Casimir bounds for Mn₇Fe₆ as a ring of 13

Sites 1, 3, 6, 7, 8, 9, 12 are Mn³⁺ (s = 2); sites 2, 4, 5, 10, 11, 13 are Fe³⁺ (s = 5/2). H = Σ J Sᵢ·Sⱼ over 13 bonds (model values, cm⁻¹):
J = 30 on 1–2, 1–13, 2–3, 3–4, 4–5, 5–6, 9–10, 10–11, 11–12, 12–13
J = 10 on 6–7, 7–8, 8–9
Bound E₀, the lowest of its 3.6×10⁹ energies, by splitting H into solvable pieces.

Bounds are rounded outwards (lower ones down, upper ones up). Gaps, the slack and its shares come from the printed numbers.

If H is a sum of pieces, E₀ is at least the sum of their lowest eigenvalues. S(A) sums the spins on the sites A, so S(A)² = Σ s(s+1) + 2Σ Sᵢ·Sⱼ. Two such spins of sizes a and b, coupled to c (written a ⊗ b → c), have S(A)·S(B) = [c(c+1) − a(a+1) − b(b+1)]/2. Images are under (2 13)(3 12)(4 11)(5 10)(6 9)(7 8).

Minimizing each bond, E₀ ≥ −8×30×2×(5/2 + 1) − 2×30×(5/2)×(5/2 + 1) − 3×10×2×(2 + 1) = −2385. That would need S₁·S(2,13) = −2×7 = −14, below its minimum −12.

A star is a site with some of its neighbours. A linear program shares the couplings among stars:
  25 S₁·S(2,13) ≥ −25×2×(5 + 1) = −300
  5 S₂·S(1,3) ≥ −5×(5/2)×(4 + 1) = −62.5; likewise S₁₃·S(1,12)
  25 S₃·S(2,4) ≥ −25×2×(5 + 1) = −300; likewise S₁₂·S(11,13)
  5 S₄·S(3,5) ≥ −5×(5/2)×(9/2 + 1) = −68.75; likewise S₁₁·S(10,12)
  25 S₅·S(4,6) ≥ −25×(5/2)×(9/2 + 1) = −343.75; likewise S₁₀·S(9,11)
  5 S₆·S(5,7) ≥ −5×2×(9/2 + 1) = −55; likewise S₉·S(8,10)
  5 S₇·S(6,8) ≥ −5×2×(4 + 1) = −50; likewise S₈·S(7,9)
Pairs in several pieces get their full J: 25 + 5 = 30 on 1–2, 2–3, 3–4, 4–5, 5–6; 2×5 = 10 on 6–7, 7–8 (and pairs equivalent by symmetry). So E₀ ≥ −300 − 2×62.5 − 2×300 − 2×68.75 − 2×343.75 − 2×55 − 2×50 = −2060.

Any state's mean energy bounds E₀ from above. A collinear state with 2, 4, 6, 9, 11, 13 down frustrates 7–8 and gives −2×187.5 − 8×150 − 2×40 + 40 = −1615. In a coupled state Sᵢ acts as gᵢS(A) (projection theorem), with g = 1 at first. Joining A to B adds the energy K times the product S(A)·S(B), where K = Σ J gᵢgⱼ over the bonds between them:
  Align S(4,6) to 9/2: g = 4/9 for s = 2 and 5/9 for s = 5/2.
  Align S(9,11) to 9/2: g = 4/9 for s = 2 and 5/9 for s = 5/2.
  S₇ with S₈, 2 ⊗ 2 → 1: product (2 − 6 − 6)/2 = −5, K = 10, energy −50; g scales by 1/2 and 1/2.
  S(4,6) with S₅, 9/2 ⊗ 5/2 → 2: product (6 − 24.75 − 8.75)/2 = −13.75, K = 30×(5/9) + 30×(4/9) = 30, energy −412.5; g scales by (24.75 − 13.75)/6 = 11/6 and −5/6.
  S₂ with S(4,5,6), 5/2 ⊗ 2 → 9/2: product (24.75 − 8.75 − 6)/2 = 5, K = 0, energy 0; g scales by (8.75 + 5)/24.75 = 5/9 and 4/9.
  S(2,4,5,6) with S₃, 9/2 ⊗ 2 → 5/2: product (8.75 − 24.75 − 6)/2 = −11, K = 30×(5/9) + 30×(110/243) = 2450/81, energy −26950/81; g scales by (24.75 − 11)/8.75 = 11/7 and −4/7.
  S(2…6) with S₁₃, 5/2 ⊗ 5/2 → 5: product (30 − 8.75 − 8.75)/2 = 6.25, K = 0, energy 0; g scales by 1/2 and 1/2.
  S₁ with S(2…6,13), 2 ⊗ 5 → 3: product (12 − 6 − 30)/2 = −12, K = 30×(55/126) + 30×(1/2) = 590/21, energy −2360/7; g scales by (6 − 12)/12 = −1/2 and 3/2.
  S(9,11) with S₁₀, 9/2 ⊗ 5/2 → 2: product (6 − 24.75 − 8.75)/2 = −13.75, K = 30×(4/9) + 30×(5/9) = 30, energy −412.5; g scales by (24.75 − 13.75)/6 = 11/6 and −5/6.
  S(1…6,13) with S(9,10,11), 3 ⊗ 2 → 5: product (30 − 12 − 6)/2 = 6, K = 0, energy 0; g scales by (12 + 6)/30 = 3/5 and 2/5.
  S(7,8) with S₁₂, 1 ⊗ 2 → 3: product (12 − 2 − 6)/2 = 2, K = 0, energy 0; g scales by (2 + 2)/12 = 1/3 and 2/3.
  S(1…6,9,10,11,13) with S(7,8,12), 5 ⊗ 3 → 2: product (6 − 30 − 12)/2 = −18, K = 10×(1/6)×(242/945) + 10×(1/6)×(44/135) + 30×(11/27)×(2/3) + 30×(9/20)×(2/3) = 10273/567, energy −20546/63.
So E₀ ≤ −50 − 2×412.5 − 26950/81 − 2360/7 − 20546/63 < −1870.9, with S = 2.

method | certified E₀ | relative gap to −1959.7
13 bonds | ≥ −2385.0 | 22%
+ 13 stars | ≥ −2060.0 | 5.1%
+ mixtures of S(A)², S(B)², S(A)·S(B) on pairs, ≤ 6 connected sites, stars or bicliques (0.5 s) | ≥ −2060.0 | 5.1%
SDP, ⟨O†O⟩ ≥ 0 for O linear in the spins (42 moments, <0.1 s) | ≥ −2392.5 | 22%
SDP, O quadratic (1611 moments, 3 s) | ≥ −1971.3 | 0.59%
collinear | ≤ −1615.0 | 18%
coupled | ≤ −1870.9 | 4.5%
matrix-product state (80 multiplets kept, S = 1, 3 s) | ≤ −1959.7 | 0

Uncertified ⟨Sᵢ·Sⱼ⟩, averaged over images, in the matrix-product state (coupled state in brackets): −5.76 (−5.62) on 1–2, −5.82 (−5.76) on 2–3, −5.65 (−4.93) on 3–4, −7.34 (−7.64) on 4–5, −6.02 (−6.11) on 5–6, −4.12 (−0.87) on 6–7, −4.20 (−5.00) on 7–8. The last split's slack, −1959.7 + 2060 = 100.3, divides among its pieces by how far their means in that state (from unrounded correlations) exceed their minima:
piece | mean | minimum | share with images
25 S₃·S(2,4) | −286.6 | −300 | 27%
25 S₅·S(4,6) | −334.1 | −343.75 | 19%
5 S₇·S(6,8) | −41.6 | −50 | 17%
25 S₁·S(2,13) | −288 | −300 | 12%
5 S₂·S(1,3) | −57.9 | −62.5 | 9%
5 S₆·S(5,7) | −50.7 | −55 | 9%
5 S₄·S(3,5) | −64.9 | −68.75 | 8%
Rounding makes the shares total 101%.